Two-dimensional OHe⁹⁺ at a bond length of 0.08: a lower bound from the local energy, built term by term

An electron moves in the xz plane around two fixed nuclei on the z axis: A, of charge 8, at z = −0.04, and B, of charge 2, at z = 0.04. Its distances are a from A and b from B. E is the ground-state energy. In atomic units, without the constant Coulomb energy between A and B,
  H = −∇²/2 + V, with V = −8/a − 2/b.
A large variational calculation gives E ≈ −157.069 (computed), and the continuum starts at 0. The task is to prove a lower bound without a basis set.

The configurations are |a − b| ≤ 0.08 ≤ a + b. Let c = (a² + b² − 0.0064)/(2ab), the cosine of the angle between the directions to A and B. The lowest state is unique and has no nodes, so it is a function of a and b. With Δ = ∇²,
  |∇a|² = 1, |∇b|² = 1, ∇a·∇b = c, Δa = 1/a, Δb = 1/b.

The local energy of φ = exp(−S) is
  W = Hφ/φ = V + ΔS/2 − |∇S|²/2.
For any state ψ of this form, integration by parts gives ⟨ψ|H − W|ψ⟩ = ∫|∇ψ − ψ∇φ/φ|²/2 ≥ 0, so E ≥ inf W (Barta's inequality). Here S must be finite inside the region. It may have cusps, but no kink across a line, which would add a delta function to W. W is concave in the coefficients of S, so optimizing them is a convex problem with one constraint for each configuration, and only a few constraints are active. Adding a multiple of f to S changes W at the rate Δf/2 − ∇S·∇f. It can raise the best bound by at most its coefficient times the sum of these rates, weighted by the active constraints' Lagrange multipliers. Limits are for ε → 0⁺. Where W diverges, the constraint is that its leading coefficient is not negative, and the rates are those of that coefficient. The rates use the printed coefficients. Multipliers and optimized values are only computed. The multipliers add up to 1, apart from those where W diverges, and negligible ones are left out. “Proved” means that W ≥ the bound, with its denominators cleared, was verified rigorously for all configurations by Bernstein subdivision. Proved bounds are rounded down, and the gaps and their percentages come from the bounds and E as printed.

Start with S = αa + βb, for which
  W = (α − 16)/(2a) + (β − 4)/(2b) − α²/2 − β²/2 − αβc.
With β = 4 and α = 16, E ≥ −200 is proved, which leaves a gap of 43 to the computed E.
At the optimum, the active constraints are:
  (1) a = 0.1, b = 0.18 (on the axis, on the side of A): W = −α²/2 − αβ − β²/2 + 5α + 25β/9 − 820/9, multiplier 1
  (2) a = 0.08 + ε, b = ε (at B): εW → β/2 − 2, multiplier 34
  (3) a = ε, b = 0.08 + ε (at A): εW → α/2 − 8, multiplier 30
Constraint (1) lies on a = b − 0.08, where
  W = (β − 4)/(2b) − (α + β)²/2 + 25(α − 16)/(2(25b − 2)).

Each new term comes from a scan of simple ones, with constants sized from the variational wave function. Every candidate in turn is added, with all the coefficients roughly optimized, and one is picked by how much of the gap it closes, with a penalty for a long Δf. The other candidates shown are sampled afterwards, favouring those that gain, but leaving out any that beat it or nearly tie. Pairs of the candidates shown are tried too, though some may be skipped. A pair is kept only if it looks clearly better than those tried that include the term picked and have no tiny coefficient. The search also tries dropping a term that it added earlier, or changing any constant in it. These tries are reported only when they are adopted.

Round 1. About 55 candidates are tried for a term γf, including these:
  f = a/(0.03 + b), Δf = 1/(a(0.03 + b)) − a/(b(0.03 + b)²) − 2c/(0.03 + b)² + 2a/(0.03 + b)³.
  f = (a − b)², Δf = 8 − 2a/b − 2b/a − 4c.
  f = a/(0.1 + b), Δf = 1/(a(0.1 + b)) − a/(b(0.1 + b)²) − 2c/(0.1 + b)² + 2a/(0.1 + b)³.
  f = (a − b)⁴, Δf = 4(a − b)³/a − 4(a − b)³/b + 24(1 − c)(a − b)².
With all the coefficients optimized again:
  f | rates at (1), (2), (3) | weighted sum | best γ | bound
  a/(0.03 + b) | −44, −44, 4.5 | −1400 | no gain (meaning under about 1% of what is left to gain)
  (a − b)² | −0.36, −0.08, −0.08 | −5.5 | −8.9 | −164
  a/(0.1 + b) | −40, −4, 2.8 | −92 | −0.45 | −182
  (a − b)⁴ | −0.0046, −0.0010, −0.0010 | −0.069 | −590 | −174
Keep (a − b)², so that S = αa + βb + γ(a − b)².
With γ = −9, β = 2.6 and α = 14.8, E ≥ −164.6 is proved, which leaves a gap of 7.5.
At the optimum, the active constraints are:
  (1) a = 0.0266, b = 0.0867 (on the side of A): multiplier 0.85
  (2) a = 0.097, b = 0.017 (on the axis, on the side of B): multiplier 0.15
Constraint (2) lies on a = 0.08 + b, where
  W = (25β − 4γ − 100)/(50b) − (α + β)²/2 + (25α + 4γ − 400)/(2(2 + 25b)).

Round 2. About 50 candidates are tried for a term δf, including these:
  f = (a − b)⁵, Δf = 5(a − b)⁴/a − 5(a − b)⁴/b + 40(1 − c)(a − b)³.
  f = b/(0.2 + a), Δf = 1/(b(0.2 + a)) − b/(a(0.2 + a)²) − 2c/(0.2 + a)² + 2b/(0.2 + a)³.
  f = ab/(1/200 + ab), Δf = 16(2 − 625a² − 625b²)(200ab − 1)/(25ab(1 + 200ab)³).
  f = ln(0.3 + b), Δf = 1/(b(0.3 + b)) − 1/(0.3 + b)².
  f = ab, Δf = a/b + b/a + 2c. It makes ε²W → −2δ² at a = 1/ε + 0.08, b = 1/ε, so δ = 0.
  f = 1/(a² + b²), Δf = −8/(a² + b²)² + 8a²/(a² + b²)³ + 8b²/(a² + b²)³ + 16abc/(a² + b²)³.
  f = (a − b)³, Δf = −3a²/b + 21a + 3b²/a − 21b − 12ac + 12bc.
With all the coefficients optimized again:
  f | rates at (1), (2) | weighted sum | best δ | bound
  (a − b)⁵ | −0.0023, −0.0050 | −0.0027 | −1600 | −161.4
  b/(0.2 + a) | −13, 32 | −6.3 | −0.17 | −163.1
  ab/(1/200 + ab) | −78, 0.27 | −66 | −0.029 | −162.9
  ln(0.3 + b) | −8.6, 33 | −2.4 | −0.22 | −163.8
  1/(a² + b²) | 46000, 57000 | 48000 | 0.000050 | −162.5
  (a − b)³ | −0.17, −0.47 | −0.22 | −23 | −159.6
Keep (a − b)³, so that S = αa + βb + γ(a − b)² + δ(a − b)³.
With δ = −23, γ = −9.5, β = 2.15 and α = 15.01, E ≥ −159.8 is proved, which leaves a gap of 2.7.
At the optimum, the active constraints are:
  (1) a = 0.044, b = 0.07 (on the side of A): multiplier 0.63
  (2) a = 0.017, b = 0.097 (on the axis, on the side of A): multiplier 0.29
  (3) a = 0.097, b = 0.017 (on the axis, on the side of B): multiplier 0.08

Round 3. About 50 candidates are tried for a term ηf, including these:
  f = ln(a² + b²), Δf = 16/(625(a² + b²)²).
  f = a²/(0.2 + a), Δf = 4/(0.2 + a) − 5a/(0.2 + a)² + 2a²/(0.2 + a)³.
  f = a²/(0.05 + a), Δf = 4/(0.05 + a) − 5a/(0.05 + a)² + 2a²/(0.05 + a)³.
  f = 1/(a + b), Δf = −1/(a(a + b)²) − 1/(b(a + b)²) + 4(1 + c)/(a + b)³.
  f = ab/(a + b), Δf = a/(b(a + b)) + b/(a(a + b)) + 2c/(a + b) − a(3 + 2c)/(a + b)² − b(3 + 2c)/(a + b)² + 4ab(1 + c)/(a + b)³.
  f = ln(0.05 + a + b), Δf = 1/(a(0.05 + a + b)) + 1/(b(0.05 + a + b)) − 2(1 + c)/(0.05 + a + b)².
With all the coefficients optimized again:
  f | rates at (1), (2), (3) | weighted sum | best η | bound
  ln(a² + b²) | 16, −270, −270 | −90 | −0.0043 | −159.37
  a²/(0.2 + a) | 1.4, 5.8, −5.0 | 2.2 | 0.40 | −159.10
  a²/(0.05 + a) | −0.012, 14, −9.8 | 3.3 | 0.14 | −159.29
  1/(a + b) | 1400, 2700, 2700 | 1900 | 0.00086 | −158.33
  ab/(a + b) | −5.3, 4.3, 4.3 | −1.7 | −0.23 | −159.39
  ln(0.05 + a + b) | −39, −73, −73 | −52 | −0.038 | −157.77
Keep ln(0.05 + a + b), so that S = αa + βb + γ(a − b)² + δ(a − b)³ + η ln(0.05 + a + b).
With η = −0.038, δ = −23, γ = −9.25, β = 2.372 and α = 15.254, E ≥ −157.78 is proved, which leaves a gap of 0.71.
At the optimum, the active constraints are:
  (1) a = 0.0645, b = 0.0906 (on the side of A): multiplier 0.9191
  (2) a = 0.027, b = 0.053 (between A and B, on the side of A): multiplier 0.08
  (3) a = 0.04, b = 0.12 (on the axis, on the side of A): multiplier 0.0009
  (4) a = ε, b = 0.08 + ε (at A): εW → α/2 − 2γ/25 + 6δ/625 + 50η/13 − 8, multiplier 15
  (5) a = 0.08 + ε, b = ε (at B): εW → β/2 − 2γ/25 − 6δ/625 + 50η/13 − 2, multiplier 3.9
Constraint (2) lies on a = 0.04 + 0.5ℓ, b = 0.04 − 0.5ℓ for some ℓ, where
  W = 4γ + 12δℓ + 25(13α + 100η − 208)/(13(2 + 25ℓ)) + 50γℓ/(2 + 25ℓ) + 75δℓ²/(2 + 25ℓ) + 25(13β + 100η − 52)/(13(2 − 25ℓ)) − 50γℓ/(2 − 25ℓ) − 75δℓ²/(2 − 25ℓ) − (α − β + 4γℓ + 6δℓ²)²/2.

Round 4. About 45 candidates are tried for a term ζf, including these:
  f = ln(0.1 + b), Δf = 1/(b(0.1 + b)) − 1/(0.1 + b)².
  f = (a − b)⁴.
  f = (a − b)²/(0.01 + (a − b)²).
  f = ln(0.3 + b).
With all the coefficients optimized again:
  f | rates at (1), (2), (3), (4), (5) | weighted sum | best ζ | bound
  ln(0.1 + b) | −35.5, 130, −69.9, 0, 5 | −2.8 | no gain
  (a − b)⁴ | 0.0043, 0.018, −0.017, −0.0010, −0.0010 | −0.014 | −41 | −157.21
  (a − b)²/(0.01 + (a − b)²) | 84, 350, −50, −3.0, −3.0 | 48 | 0.0088 | −157.39
  ln(0.3 + b) | −14, 62, −34, 0, 1.7 | −1.3 | no gain
Keep (a − b)⁴, so that S = αa + βb + γ(a − b)² + δ(a − b)³ + η ln(0.05 + a + b) + ζ(a − b)⁴.
With ζ = −41, η = −0.038, δ = −25.5, γ = −8.884, β = 2.306 and α = 15.277, E ≥ −157.217 is proved, which leaves a gap of 0.15.
At the optimum, the active constraints are:
  (1) a = 0.067, b = 0.087 (on the side of A): multiplier 0.577
  (2) a = 0.0412, b = 0.1144 (on the side of A): multiplier 0.27
  (3) a = 0.03, b = 0.05 (between A and B, on the side of A): multiplier 0.06
  (4) a = 0.00335, b = 0.07665 (between A and B, on the side of A): multiplier 0.05
  (5) a = 0.0715, b = 0.0085 (between A and B, on the side of B): multiplier 0.04
  (6) a = 0.109, b = 0.046 (on the side of B): multiplier 0.003

Round 5. Try other constants in the term ln(0.05 + a + b), written as ln(k + a + b):
  k = 0.01: −157.391
  k = 0.02: −157.339
  k = 0.1: −157.122
  k = 0.3: −158.008
Keep k = 0.1, so that S = αa + βb + γ(a − b)² + δ(a − b)³ + η ln(0.1 + a + b) + ζ(a − b)⁴.
With ζ = −41, η = −0.065, δ = −25.5, γ = −8.875, β = 2.3785 and α = 15.3485, E ≥ −157.125 is proved, which leaves a gap of 0.056.
At the optimum, the active constraints are:
  (1) a = 0.043, b = 0.063 (on the side of A): multiplier 0.37
  (2) a = 0.0164, b = 0.0896 (on the side of A): multiplier 0.36
  (3) a = 1/ε, b = 1/ε + 0.08 (far away, on the axis, on the side of A): W → −α²/2 − αβ − β²/2, multiplier 0.15
  (4) a = 0.0846, b = 0.0214 (on the side of B): multiplier 0.12

Round 6. About 45 candidates are tried for a term κf, including these:
  f = a/(0.1 + b).
  f = 1/(a + b).
  f = (a − b)⁶, Δf = 6(a − b)⁵/a − 6(a − b)⁵/b + 60(1 − c)(a − b)⁴.
  f = ln(0.2 + a), Δf = 5/(a(1 + 5a)²).
  f = b/(0.02 + a), Δf = 1/(b(0.02 + a)) − b/(a(0.02 + a)²) − 2c/(0.02 + a)² + 2b/(0.02 + a)³.
  f = b/(0.2 + a).
With all the coefficients optimized again:
  f | rates at (1), (2), (3), (4) | weighted sum | best κ | bound
  a/(0.1 + b) | −20.5, 59.8, 0, −136 | −2.4 | −0.00096 | −157.121
  1/(a + b) | 1100, 2100, 0, 1700 | 1400 | 0.000026 | −157.092
  (a − b)⁶ | 0.0000055, 0.000058, 0, 0.00017 | 0.000043 | 110 | −157.119
  ln(0.2 + a) | −23, 53, 0, −37 | 6.1 | 0.0033 | −157.109
  b/(0.02 + a) | 460, 280, 0, 150 | 290 | 0.000016 | −157.118
  b/(0.2 + a) | 42, −58, 0, 53 | 1.0 | 0.0050 | −157.120
Keep 1/(a + b), so that S = αa + βb + γ(a − b)² + δ(a − b)³ + η ln(0.1 + a + b) + ζ(a − b)⁴ + κ/(a + b).
With κ = 0.000026, ζ = −41, η = −0.0643, δ = −25.48, γ = −8.8716, β = 2.37774 and α = 15.3474, E ≥ −157.093 is proved, which leaves a gap of 0.024.

In all, S = 15.3474a + 2.37774b − 8.8716(a − b)² − 25.48(a − b)³ − 0.0643 ln(0.1 + a + b) − 41(a − b)⁴ + 0.000026/(a + b)
gives E ≥ −157.093. The gap is 0.056% of the first one, and 0.015% of the binding energy. Optimized, all the terms give −157.092, and leaving out one that was added earlier would give:
  without (a − b)²: −171.6
  without (a − b)³: −160.8
  without ln(0.1 + a + b): −157.79
  without (a − b)⁴: −157.65